The Ising ferromagnet in a field on a three-dimensional net with coordination 3, 4 and 5, from its Lee–Yang zeros

The infinite net has sites A, B, C and D in each cell (r₁,r₂,r₃). The bonds are A–B, A–C(0,1,0), A–D, A–D(0,0,−1), B–B(1,0,0), B–C, C–D, D–D(1,0,0) and their translates, where a bare letter means cell 0. Relative to all spins up, each bond of unlike spins has weight u = e^(−2βJ) = 2/3, and each down spin z = e^(−2βh) = 1/3. Bound p = lim (ln Z)/N per site.

Bounds are rounded outwards (lower ones down, upper ones up), and the table's gaps come from the printed numbers.

By Lee and Yang all zeros lie at z = e^(iθ), so p is the mean of g(x) = ½ ln(4/9 + (1/3)x) over x = 2 − 2cos θ in [0, 4], and g's derivatives alternate in sign. The cluster expansion p = Σ bₖzᵏ gives cₖ = ⟨cos kθ⟩ = −k bₖ, and then ⟨x⟩ = 2 − 2c₁, ⟨x²⟩ = 6 − 8c₁ + 2c₂, and so on.

A cell has one site of coordination 3, two sites of coordination 4 and one site of coordination 5, eight bonds, no triangles and one four-ring. Expanding the density of down spins on Weitz's tree of self-avoiding walks gives, per cell of four sites:
4b₁ = u³ + 2u⁴ + u⁵, so c₁ = −50/243
4b₂ = 2u⁵ + (5/2)u⁶ − 3u⁸ − 2u⁹ − (3/2)u¹⁰, so c₂ = −944/6561
4b₃ = 5u⁷ + 7u⁸ − (23/3)u⁹ − 15u¹⁰ − 4u¹¹ + (5/3)u¹² + 4u¹³ + 7u¹⁴ + (10/3)u¹⁵, so c₃ ≈ −0.09372
4b₄ = 3u⁸ + 15u⁹ + 9u¹⁰ − 38u¹¹ − (227/4)u¹² + 2u¹³ + 52u¹⁴ + 32u¹⁵ + (43/2)u¹⁶ + 15u¹⁷ − 21u¹⁸ − 26u¹⁹ − (35/4)u²⁰, so c₄ ≈ −0.06747
4b₅ = u⁹ + 17u¹⁰ + 43u¹¹ − 17u¹² − 176u¹³ − 157u¹⁴ + (671/5)u¹⁵ + 292u¹⁶ + 152u¹⁷ + 4u¹⁸ − 77u¹⁹ − (948/5)u²⁰ − 214u²¹ − 48u²² + 112u²³ + 99u²⁴ + (126/5)u²⁵, so c₅ ≈ −0.03572
4b₆ = 11u¹¹ + 76u¹² + 105u¹³ − (449/2)u¹⁴ − (2215/3)u¹⁵ − (543/2)u¹⁶ + 1147u¹⁷ + (7787/6)u¹⁸ + 113u¹⁹ − (849/2)u²⁰ − 793u²¹ − 1509u²² − 1047u²³ + (1141/2)u²⁴ + 1523u²⁵ + 1137u²⁶ + (184/3)u²⁷ − (1151/2)u²⁸ − 382u²⁹ − 77u³⁰, so c₆ ≈ −0.01621
The next cₖ are about −0.00426, 0.00644, 0.0144, 0.0182, 0.0192.

For k = 0, 1, …, the moments mₖ = ⟨xᵏ⟩ begin 1, 586/243, 48278/6561, then about 24.6337, 86.3526, 311.045. The means of (4 − x)xᵏ begin 386/243, 15010/6561, then about 4.79960, 12.1823, 34.3648. These means, and the rules and series below, use the unrounded cₖ.

A Gauss, Radau or Lobatto rule replaces the spectrum by a few weighted nodes with the same moments up to order K, fixing none, one or both ends of x's range as nodes. The others are the roots of a polynomial that is orthogonal under the weight which vanishes at those ends. The rule integrates a Hermite interpolant of g, whose remainder has one sign, so rules with a node at 0 give lower bounds and the others upper bounds.
K = 1: Lobatto gives (193/486) g(0) + (293/486) g(4) ≈ −0.161 + 0.173, so p ≥ 0.012.
   Gauss gives g(586/243), so p ≤ 0.111.
K = 2: Radau gives 0.20968 g(0) + 0.79032 g(3.0513) ≈ −0.08502 + 0.14996, so p ≥ 0.064.
   Radau gives 0.6206 g(1.440) + 0.3794 g(4) ≈ −0.024 + 0.109, so p ≤ 0.085.
K = 3: Lobatto gives 0.1245 g(0) + 0.5733 g(2.098) + 0.3022 g(4) ≈ −0.0505 + 0.0385 + 0.0869, so p ≥ 0.0749.
   Gauss, from the roots of x² − 4.46496x + 3.40903, gives 0.4287 g(0.9775) + 0.5713 g(3.487) ≈ −0.0559 + 0.1355, so p ≤ 0.0796.
K = 4: Radau, from the roots of x² − 5.1292x + 5.4357, gives 0.07818 g(0) + 0.43871 g(1.4962) + 0.4831 g(3.633) ≈ −0.03170 − 0.01283 + 0.12176, so p ≥ 0.0772.
   Radau, from the roots of x² − 3.5022x + 2.0224, gives 0.3167 g(0.7294) + 0.4503 g(2.773) + 0.2330 g(4) ≈ −0.0593 + 0.0707 + 0.0670, so p ≤ 0.0784.

Gaps are relative to the last row's midpoint, p ≈ 0.0780, and K = 9 is skipped.
K | p ≥ | p ≤ | gap/p
5 | 0.07778 | 0.07809 | 0.40%
6 | 0.077926 | 0.078006 | 0.10%
7 | 0.077964 | 0.077987 | 0.029%
8 | 0.0779749 | 0.0779809 | 0.0077%
10 | 0.07797857 | 0.07797905 | 0.00062%
11 | 0.07797880 | 0.07797894 | 0.00018%
These rules and 11 exact moments took 11 s. The cluster expansion begins with about 0.06859 + 0.007993 + 0.001157 + 0.0002082 ≈ 0.07795. Over a range of z, K = 8 gives:
z | p ≥ | p ≤
1/10 | 0.021328 | 0.021329
1/4 | 0.056497 | 0.056499
1/3 | 0.077974 | 0.077981
1/2 | 0.12595 | 0.12614
3/4 | 0.2116 | 0.2158
9/10 | 0.265 | 0.282

The magnetization is M = ⟨(8/9)/(4/9 + (1/3)x)⟩. That function's derivatives have the opposite signs, so the K = 11 rules swap sides and give 0.8219051 ≤ M ≤ 0.8219083. Using only |cₖ| ≤ 1 beyond order 11 would leave a gap of 4.5×10⁻⁷ in p, 3.2 times the one in the row K = 11.